Temple and Schur bounds for Ni₂Cu₂ as a cubane

Sites 1, 4 are Ni²⁺ (s = 1); sites 2, 3 are Cu²⁺ (s = 1/2). H = Σ J Sᵢ·Sⱼ over 6 bonds (model values, cm⁻¹):
J = 40 on 1–3, 2–4, 3–4
J = 36 on 1–2
J = 25 on 2–3
J = −8 on 1–4
Bound E(S), the lowest energy of total spin S, and find the ground state's spin.

Bounds are rounded outwards (lower ones down, upper ones up), and the squared elements w and the terms of Schur's sum are rounded up. Errors and differences come from the printed numbers.

With S(…) summing spins, H is H₀ = −8 S₁·S₄ + 25 S₂·S₃ + 40 S(1,4)·S(2,3) plus V = −4 S₁·S₂. If S(1,4) and S(2,3) have spins a and b, H₀ has Kambe's levels ε = −24 a(a+1) − 7.5 b(b+1) + 20 S(S+1) − 2.75. Also −4 S₁·S₂ ≥ −4×1×(1/2) = −2.

By Weyl, a sector's nth level is at least its nth ε − 2; ρ is this bound for n = 2. Its first Kambe state has ⟨H⟩ = η ≥ E, where each bond of V adds J × projection factors × the dot product of the groups it joins. V's squared elements w to other states follow from 6j symbols, and only nonzero ones are listed. Temple gives E ≥ η − Σw/(ρ − η) if η < ρ. The Schur complement gives E ≥ L if L < ρ and Σ w/(ε − 2 − L) ≤ η − L.

S = 1, 4 multiplets: (a, b) = (2, 1) at ε = −121.75, (1, 1) at −25.75, (1, 0) at −10.75, (0, 1) at 22.25.
  η = −121.75 − 4×(1/2)×(1/2)×(−3) = −118.75, and ρ = −27.75.
  To (1, 1) at −25.75: w = 4²×5/48 < 1.6667
  To (1, 0) at −10.75: w = 4²×5/24 < 3.3334
  Temple: E ≥ −118.75 − 5.0001/91 ≥ −118.8050.
  Schur: L = −118.79974 works, as 1.6667/91.04974 + 3.3334/106.04974 ≤ 0.018306 + 0.031433 = 0.049739 ≤ 0.04974.

S = 0, 2 multiplets: (a, b) = (1, 1) at ε = −65.75, (0, 0) at −2.75.
  η = −65.75 − 4×(1/2)×(1/2)×(−2) = −63.75, and ρ = −4.75.
  To (0, 0) at −2.75: w = 4²×1/2 = 8
  Temple: E ≥ −63.75 − 8/59 ≥ −63.8856.
  Schur: L = −63.8853 works, as 8/59.1353 ≤ 0.13529 ≤ 0.1353.

Diagonalization certifies −118.799238 ≤ E(1) ≤ −118.799237. Errors from that upper end, relative to η − E ≈ −118.75 + 118.799237 = 0.049237, with Schur and Ritz keeping the lowest Kambe states exactly:
  Weyl: ≥ −123.75 (10055%)
  Temple: ≥ −118.8050 (12%)
  1 state: ≥ −118.79974 (1.0%), ≤ −118.75 (100%)
  2 states: ≥ −118.79984 (1.2%), ≤ −118.7677 (64%)
  3 states: ≥ −118.799238 (<0.01%), ≤ −118.799237 (<0.01%)
Schur's bound holds at every size, but need not rise with it.

For other spins Weyl gives E(2) ≥ −43.75 from (2, 1), E(3) ≥ 76.25 from (2, 1). So S = 1 is lowest, by between −63.8853 + 118.799237 = 54.913937 and −63.75 + 118.799238 = 55.049238 cm⁻¹.